Li₃Be¹²⁺ as an irregular planar cluster: a lower bound from the local energy, built term by term

An electron moves around these fixed nuclei, with positions (x, y, z) in bohr:
  1: charge 4 at (0.28, 0.03, 0)
  2: charge 3 at (−0.1, 0.07, 0)
  3: charge 3 at (−0.17, −0.22, 0)
  4: charge 3 at (−0.42, 0.08, 0)
E is the ground-state energy. In atomic units, without the constant repulsion between the nuclei, H = −∇²/2 + V, where V is the sum over the nuclei of −(charge)/(distance from the nucleus). Write Δ for ∇².
A variational calculation with many Gaussians gives E ≈ −31.80 (computed). The task is to prove a lower bound without a basis set.

Terms that are alike share a coefficient, and are written as sums:
  Σ is over all the nuclei
  Σ_A is over nucleus 1
  Σ_B is over nucleus 2
  Σ_C is over nucleus 3
  Σ_D is over nucleus 4
  Σ_L is over the pair (2, 4), 0.32 apart
  Σ_M is over the pair (1, 2), 0.38 apart
  Σ_N is over the pair (3, 4), 0.39 apart
  Σ_O is over the pair (1, 3), 0.51 apart
  Σ_U is over the triple (1, 2, 3)
Inside a sum, a, b and d are the electron's distances from the first, second and third nucleus. So |∇a| = 1 and Δa = 2/a, and c = ∇a·∇b is the cosine of the angle between the directions to the two nuclei. Also r² = x² + y² + z².

The local energy of φ = exp(−S) is
  W = Hφ/φ = V + ΔS/2 − |∇S|²/2.
For any state ψ, integration by parts gives ⟨ψ|H − W|ψ⟩ = ∫|∇ψ − ψ∇φ/φ|²/2 ≥ 0, so E ≥ inf W (Barta's inequality). Here S must be finite inside the region. It may have cusps, but no kink across a surface, which would add a delta function to W. W is concave in the coefficients of S, so optimizing them is a convex problem with one constraint for each configuration, and only a few constraints are active. Adding a multiple of f to S changes W at the rate Δf/2 − ∇S·∇f. It can raise the best bound by at most its coefficient times the sum of these rates, weighted by the active constraints' Lagrange multipliers. Limits are for ε → 0⁺. Where W diverges, the constraint is that its leading coefficient is not negative, and the rates are those of that coefficient. The rates use the printed coefficients. Multipliers and optimized values are only computed. The multipliers add up to 1, apart from those where W diverges, and negligible ones are left out. “Proved” means that W ≥ the bound was verified for all configurations by interval arithmetic on boxes, with 1/r as a coordinate far away, and with each pole bounded through its coefficient. Proved bounds are rounded down, and the gaps and their percentages come from the bounds and E as printed.

Start with S = α Σ_A(a) + β Σ_B(a) + γ Σ_C(a) + δ Σ_D(a), a product of orbitals on all the nuclei. W's poles at the nuclei must not be negative, so α ≥ 4, β ≥ 3, γ ≥ 3 and δ ≥ 3. But far away all the ∇a are parallel, so |∇S|² tends to at least 169, and the best bound is only −169/2. S needs each cusp only near its own nucleus.

Each new term comes from a scan of simple ones, with additive constants sized from the variational calculation. Every candidate in turn is added, with all the coefficients roughly optimized, and one is picked by how close its bound comes to the computed E, with a penalty for a long formula. The other candidates shown are sampled afterwards, favouring those that gain, but leaving out any that beat it or nearly tie. Pairs of the candidates shown are tried too, though some may be skipped. A pair is kept only if it looks clearly better than those tried that include the term picked and have no tiny coefficient. The search also tries dropping a term that it added earlier, or changing any additive constant in it. These tries are reported only when they are adopted.

Round 1. About 410 candidates are tried for a term ηf, including these:
  f = Σ_L(1/(a + b)), Δf = Σ_L(−2/(a(a + b)²) − 2/(b(a + b)²) + 4(1 + c)/(a + b)³).
  f = Σ_L((a − b)⁴), Δf = Σ_L(8(a − b)³/a − 8(a − b)³/b + 24(1 − c)(a − b)²).
  f = ln(Σ(exp(−4a))), for which, with m for the sum, ∇m = Σ((−4 exp(−4a))∇a), Δm = Σ((16 − 8/a) exp(−4a)) and Δf = Δm/m − |∇m|²/m².
  f = Σ_O(1/(a + b)), Δf = Σ_O(−2/(a(a + b)²) − 2/(b(a + b)²) + 4(1 + c)/(a + b)³).
  f = Σ_M(ln(a + b)), Δf = Σ_M(2/(a(a + b)) + 2/(b(a + b)) − 2(1 + c)/(a + b)²).
  f = Σ_O(a/(0.3 + b)), Δf = Σ_O(2/(a(0.3 + b)) − 2a/(b(0.3 + b)²) − 2c/(0.3 + b)² + 2a/(0.3 + b)³).
With all the coefficients optimized again:
  f | best η | bound
  Σ_L(1/(a + b)) | −0.30 | −73.8
  Σ_L((a − b)⁴) | −14 | −58.5
  ln(Σ(exp(−4a))) | −1.1 | −33.2
  Σ_O(1/(a + b)) | −0.37 | −80.2
  Σ_M(ln(a + b)) | 2.3 | −79.1
  Σ_O(a/(0.3 + b)) | −1.4 | −59.2
Keep ln(Σ(exp(−4a))), so that S = α Σ_A(a) + β Σ_B(a) + γ Σ_C(a) + δ Σ_D(a) + η ln(Σ(exp(−4a))).
With η = −1.14, δ = 0.6, γ = 0.5, β = 0.54 and α = 0.95, E ≥ −33.19 is proved, which leaves a gap of 1.4 to the computed E.
At the optimum, the active constraints are:
  (1) (−0.15, 0.01, 0.15), 0.17 from nucleus 2: multiplier 0.7
  (2) (0.39, 0.04, 0), 0.11 from nucleus 1: multiplier 0.19
  (3) (−0.32, −0.29, 0), 0.17 from nucleus 3: multiplier 0.11

Round 2. About 340 candidates are tried for a term ζf, including these:
  f = Σ_B(1/(0.02 + a²)), Δf = Σ_B(8a²/(0.02 + a²)³ − 6/(0.02 + a²)²).
  f = x/(0.02 + r²), Δf = 8r²x/(0.02 + r²)³ − 10x/(0.02 + r²)².
  f = Σ_B(1/(0.2 + a²)), Δf = Σ_B(8a²/(0.2 + a²)³ − 6/(0.2 + a²)²).
  f = x/(0.2 + r²), Δf = 8r²x/(0.2 + r²)³ − 10x/(0.2 + r²)².
With all the coefficients optimized again:
  f | rates at (1), (2), (3) | weighted sum | best ζ | bound
  Σ_B(1/(0.02 + a²)) | 290, 110, 140 | 240 | 0.00076 | −33.09
  x/(0.02 + r²) | 37, 12, −9.3 | 27 | 0.0041 | −33.09
  Σ_B(1/(0.2 + a²)) | −23, 31, 28 | −7.1 | −0.013 | −33.12
  x/(0.2 + r²) | 9.6, −13, 5.8 | 4.9 | 0.11 | −32.77
Keep x/(0.2 + r²), so that S = α Σ_A(a) + β Σ_B(a) + γ Σ_C(a) + δ Σ_D(a) + η ln(Σ(exp(−4a))) + ζx/(0.2 + r²).
With ζ = 0.1, η = −1.13, δ = 0.4, γ = 0.44, β = 0.53 and α = 1.03, E ≥ −32.82 is proved, which leaves a gap of 1.0.
At the optimum, the active constraints are:
  (1) (0, −0.02, 0.17), 0.22 from nucleus 2: multiplier 0.45
  (2) (−0.35, −0.23, 0), 0.18 from nucleus 3: multiplier 0.34
  (3) (−0.136, 0.146, 0), 0.084 from nucleus 2: multiplier 0.14
  (4) (0.38, 0.03, 0), 0.10 from nucleus 1: multiplier 0.07

Round 3. About 330 candidates are tried for a term κf, including these:
  f = Σ_L(ab/(a + b)), Δf = Σ_L(2a/(b(a + b)) + 2b/(a(a + b)) + 2c/(a + b) − 2a(2 + c)/(a + b)² − 2b(2 + c)/(a + b)² + 4ab(1 + c)/(a + b)³).
  f = ln(Σ(1/(0.5 + a))), for which, with m for the sum, ∇m = Σ((−1/(0.5 + a)²)∇a), Δm = Σ(2/(0.5 + a)³ − 2/(a(0.5 + a)²)) and Δf = Δm/m − |∇m|²/m².
  f = Σ_N((a − b)²), Δf = Σ_N(12 − 4a/b − 4b/a − 4c).
  f = ln(Σ_A(exp(−5a)) + 0.2 Σ_B(exp(−5a)) + Σ_C(exp(−5a)) + Σ_D(exp(−5a))).
With all the coefficients optimized again:
  f | rates at (1), (2), (3), (4) | weighted sum | best κ | bound
  Σ_L(ab/(a + b)) | −0.14, −0.63, 2.7, −2.7 | −0.088 | no gain (meaning under about 1% of what is left to gain)
  ln(Σ(1/(0.5 + a))) | 0.38, 1.7, −3.4, 1.7 | 0.39 | 0.93 | −32.51
  Σ_N((a − b)²) | 0.52, 2.2, 0.61, −0.13 | 1.1 | 0.12 | −32.68
  ln(Σ_A(exp(−5a)) + 0.2 Σ_B(exp(−5a)) + Σ_C(exp(−5a)) + Σ_D(exp(−5a))) | 4.5, 3.0, −3.5, −10 | 1.9 | 0.20 | −32.52
Keep ln(Σ(1/(0.5 + a))), so that S = α Σ_A(a) + β Σ_B(a) + γ Σ_C(a) + δ Σ_D(a) + η ln(Σ(exp(−4a))) + ζx/(0.2 + r²) + κ ln(Σ(1/(0.5 + a))).
With κ = 0.9, ζ = 0.08, η = −1.31, δ = 0.46, γ = 0.56, β = 0.735 and α = 1.03, E ≥ −32.55 is proved, which leaves a gap of 0.75.

Round 4. About 320 candidates are tried for a term νf, including these:
  f = ln(Σ(1/(0.1 + a))), for which, with m for the sum, ∇m = Σ((−1/(0.1 + a)²)∇a), Δm = Σ(2/(0.1 + a)³ − 2/(a(0.1 + a)²)) and Δf = Δm/m − |∇m|²/m².
  f = Σ_U(abd/(a + b + d)³).
  f = Σ_U(ln(a + b + d)).
  f = ln(Σ_A(exp(−8a)) + 0.5 Σ_B(exp(−8a)) + Σ_C(exp(−8a)) + Σ_D(exp(−8a))).
  f = x²y²/(0.2 + r²)², Δf = 2x²/(0.2 + r²)² + 2y²/(0.2 + r²)² − 44x²y²/(0.2 + r²)³ + 24r²x²y²/(0.2 + r²)⁴.
  f = Σ_D(ln(0.1 + a)), Δf = Σ_D(2/(a(0.1 + a)) − 1/(0.1 + a)²).
With all the coefficients optimized again:
  f | best ν | bound
  ln(Σ(1/(0.1 + a))) | no gain
  Σ_U(abd/(a + b + d)³) | no gain
  Σ_U(ln(a + b + d)) | −0.053 | −32.47
  ln(Σ_A(exp(−8a)) + 0.5 Σ_B(exp(−8a)) + Σ_C(exp(−8a)) + Σ_D(exp(−8a))) | 0.073 | −32.25
  x²y²/(0.2 + r²)² | −0.14 | −32.48
  Σ_D(ln(0.1 + a)) | −0.019 | −32.50
Keep ln(Σ_A(exp(−8a)) + 0.5 Σ_B(exp(−8a)) + Σ_C(exp(−8a)) + Σ_D(exp(−8a))), so that S = α Σ_A(a) + β Σ_B(a) + γ Σ_C(a) + δ Σ_D(a) + η ln(Σ(exp(−4a))) + ζx/(0.2 + r²) + κ ln(Σ(1/(0.5 + a))) + ν ln(Σ_A(exp(−8a)) + 0.5 Σ_B(exp(−8a)) + Σ_C(exp(−8a)) + Σ_D(exp(−8a))).
With ν = 0.07, κ = 0.96, ζ = 0.077, η = −1.554, δ = 0.3, γ = 0.53, β = 0.642 and α = 0.9, E ≥ −32.27 is proved, which leaves a gap of 0.47.
At the optimum, the active constraints are:
  (1) (0.16, 0.03, 0.2), 0.23 from nucleus 1: multiplier 0.4
  (2) (−0.09, −0.01, 0.22), 0.23 from nucleus 2: multiplier 0.25
  (3) (−0.3, −0.21, 0), 0.13 from nucleus 3: multiplier 0.22
  (4) (−0.15, 0.11, 0), 0.064 from nucleus 2: multiplier 0.1
  (5) (−1/ε, 0, 0), far away: multiplier 0.02
  (6) (0.31, 0.03, 0), 0.030 from nucleus 1: multiplier 0.01

Round 5. About 310 candidates are tried for a term τf, including these:
  f = 1/(0.05 + r²), Δf = 8r²/(0.05 + r²)³ − 6/(0.05 + r²)².
  f = Σ_L(ln(a² + b²)), Δf = Σ_L(12/(a² + b²) − 4a²/(a² + b²)² − 4b²/(a² + b²)² − 8abc/(a² + b²)²).
  f = Σ_U(1/(a + b + d)).
  f = Σ_D(ln(0.2 + a²)), Δf = Σ_D(6/(0.2 + a²) − 4a²/(0.2 + a²)²).
With all the coefficients optimized again:
  f | rates at (1), (2), (3), (4), (5), (6) | weighted sum | best τ | bound
  1/(0.05 + r²) | 130, 110, 100, 0.0013, 0, 180 | 100 | 0.00068 | −32.19
  Σ_L(ln(a² + b²)) | −9.09, −7.55, −4.69, 64.5, 0, −18.4 | −0.29 | no gain
  Σ_U(1/(a + b + d)) | 5.4, 5.9, 6.6, −5.6, 0, −9.9 | 4.4 | 0.043 | −32.12
  Σ_D(ln(0.2 + a²)) | −4.1, −0.84, 5.4, 12, 0, −11 | 0.43 | 0.029 | −32.24
Keep Σ_U(1/(a + b + d)), so that S = α Σ_A(a) + β Σ_B(a) + γ Σ_C(a) + δ Σ_D(a) + η ln(Σ(exp(−4a))) + ζx/(0.2 + r²) + κ ln(Σ(1/(0.5 + a))) + ν ln(Σ_A(exp(−8a)) + 0.5 Σ_B(exp(−8a)) + Σ_C(exp(−8a)) + Σ_D(exp(−8a))) + τ Σ_U(1/(a + b + d)).
With τ = 0.04, ν = 0.09, κ = 0.88, ζ = 0.07, η = −1.61, δ = 0.21, γ = 0.566, β = 0.646 and α = 0.874, E ≥ −32.13 is proved, which leaves a gap of 0.33.

So far, S = 0.874 Σ_A(a) + 0.646 Σ_B(a) + 0.566 Σ_C(a) + 0.21 Σ_D(a) − 1.61 ln(Σ(exp(−4a))) + 0.07x/(0.2 + r²) + 0.88 ln(Σ(1/(0.5 + a))) + 0.09 ln(Σ_A(exp(−8a)) + 0.5 Σ_B(exp(−8a)) + Σ_C(exp(−8a)) + Σ_D(exp(−8a))) + 0.04 Σ_U(1/(a + b + d))
gives E ≥ −32.13. The gap is 1.0% of the binding energy, −E.

The search went further. Those steps are left out, as each gained little or was not proved, but they did lead to a better bound. The best one proved is E ≥ −32.09, which leaves a gap of 0.29, and comes from
  S = 0.886 Σ_A(a) + 0.65 Σ_B(a) + 0.56 Σ_C(a) + 0.27 Σ_D(a) − 1.57 ln(Σ(exp(−4a))) + 0.065x/(0.2 + r²) + 0.87 ln(Σ(1/(0.5 + a))) + 0.08 ln(Σ_A(exp(−8a)) + 0.5 Σ_B(exp(−8a)) + Σ_C(exp(−8a)) + Σ_D(exp(−8a))) + 0.03 Σ_U(1/(a + b + d)) + 0.08 Σ_N((a − b)²).